Five strictly correlated electrons in a row of three model atoms

On a continuous line, the density ρ is a sum of normalized peaks, with weights 1 for exp(−|x|), 3 for exp(−|x − 6|) and 1 for exp(−1.5|x − 8|). Pairs at distance d repel with w = 1/d. V is the least mean repulsion of any plan, a joint distribution of the five positions with density ρ.

Bounds on the repulsion are rounded outwards (lower ones down, upper ones up), but the terms of a sum to the nearest. Gaps come from the printed numbers.

Let N(x) be the mean number to the left of x. For falling, convex w, Seidl's plan is optimal (Colombo, De Pascale and Di Marino): draw t uniformly from (0, 1), and put the electrons where N(x) = t, t + 1, t + 2, t + 3 and t + 4. It keeps the count in every interval as steady as whole numbers allow. Here the electrons' territories meet at x = 2.45, 5.58, 6.36 and 7.64.

To bound its energy, cut t into K equal slices. Since w is convex, a pair's mean repulsion in a slice is at least w at its mean distance (Jensen), and at most the chord of w there, drawn across all distances that the positions' ranges allow (w at the least, if they are unbounded). For K = 5, with the chords from unrounded positions:
t | ranges of the positions | mean positions | repulsion ≥ | ≤
0 to 0.2 | −∞ to −0.92, 2.45 to 4.02, 5.58 to 5.76, 6.36 to 6.56, 7.64 to 7.89 | −1.924, 3.367, 5.676, 6.459, 7.770 | 0.189 + 0.132 + 0.119 + 0.103 + 0.433 + 0.323 + 0.227 + 1.277 + 0.478 + 0.763 ≥ 4.04 | 4.41
0.2 to 0.4 | −0.92 to −0.23, 4.02 to 4.68, 5.76 to 5.92, 6.56 to 6.79, 7.89 to 8.12 | −0.537, 4.386, 5.842, 6.672, 8.004 | 0.203 + 0.157 + 0.139 + 0.117 + 0.687 + 0.437 + 0.276 + 1.205 + 0.463 + 0.751 ≥ 4.43 | 4.61
0.4 to 0.6 | −0.23 to 0.21, 4.68 to 5.08, 5.92 to 6.05, 6.79 to 7.06, 8.12 to 8.42 | −0.01, 4.89, 5.98, 6.92, 8.26 | 0.204 + 0.167 + 0.144 + 0.121 + 0.917 + 0.493 + 0.297 + 1.064 + 0.439 + 0.746 ≥ 4.59 | 4.77
0.6 to 0.8 | 0.21 to 0.87, 5.08 to 5.36, 6.05 to 6.20, 7.06 to 7.35, 8.42 to 8.95 | 0.508, 5.227, 6.122, 7.203, 8.651 | 0.212 + 0.178 + 0.149 + 0.123 + 1.117 + 0.506 + 0.292 + 0.925 + 0.395 + 0.691 ≥ 4.58 | 4.78
0.8 to 1 | 0.87 to 2.45, 5.36 to 5.58, 6.20 to 6.36, 7.35 to 7.64, 8.95 to ∞ | 1.53, 5.48, 6.28, 7.50, 9.74 | 0.253 + 0.211 + 0.168 + 0.122 + 1.250 + 0.495 + 0.235 + 0.820 + 0.289 + 0.446 ≥ 4.28 | 4.95

Averaging over the slices, with the last upper bound standing for V in gap/V:
K | V ≥ | V ≤ | gap/V | time
1 | 4.17 | no bound | – | 0.02 s
2 | 4.32 | 6.34 | 46% | 0.02 s
5 | 4.384 | 4.704 | 7.3% | 0.04 s
20 | 4.4087 | 4.4359 | 0.62% | 0.1 s
100 | 4.41093 | 4.41317 | 0.051% | 0.6 s
500 | 4.411135 | 4.411381 | 0.0056% | 3 s

The dual certificate is the Kantorovich potential u, whose slope at x is the leftward force from the other electrons when one is at x. With u(−∞) = 0, uncertified and from unrounded positions:
x | ρ | N(x) | the others | u′ | u
−3 | 0.025 | 0.025 | 2.7, 5.6, 6.4, 7.7 | 0.06 | 0.50
−2 | 0.068 | 0.068 | 3.2, 5.6, 6.4, 7.7 | 0.08 | 0.57
−1 | 0.19 | 0.185 | 4.0, 5.8, 6.5, 7.9 | 0.09 | 0.66
0 | 0.50 | 0.504 | 4.9, 6.0, 6.9, 8.3 | 0.10 | 0.76
1 | 0.19 | 0.826 | 5.4, 6.2, 7.4, 9.1 | 0.13 | 0.87
2 | 0.095 | 0.960 | 5.5, 6.3, 7.6, 10.2 | 0.18 | 1.02
3 | 0.10 | 1.050 | −2.3, 5.6, 6.4, 7.7 | 0.24 | 1.22
4 | 0.21 | 1.195 | −0.9, 5.8, 6.6, 7.9 | 0.50 | 1.57
5 | 0.56 | 1.554 | 0.1, 6.0, 7.0, 8.3 | 1.26 | 2.39
6 | 1.5 | 2.524 | 0.0, 4.9, 7.0, 8.3 | 0.37 | 3.85
7 | 0.72 | 3.559 | 0.1, 5.0, 6.0, 8.3 | −0.77 | 3.01
8 | 0.95 | 4.297 | −0.5, 4.4, 5.8, 6.7 | −0.87 | 2.26
9 | 0.24 | 4.814 | 0.9, 5.4, 6.2, 7.4 | −0.60 | 1.48
10 | 0.065 | 4.948 | 1.9, 5.5, 6.3, 7.6 | −0.31 | 1.05
11 | 0.018 | 4.984 | 2.3, 5.6, 6.4, 7.6 | −0.18 | 0.81

Moving the peaks, with their shapes fixed (K = 200):
centres | V ≥ | V ≤
0, 3, 4 | 6.0912 | 6.0924
0, 4.5, 6 | 5.06855 | 5.06949
0, 9, 12 | 3.64183 | 3.64253
0, 12, 16 | 3.23218 | 3.23279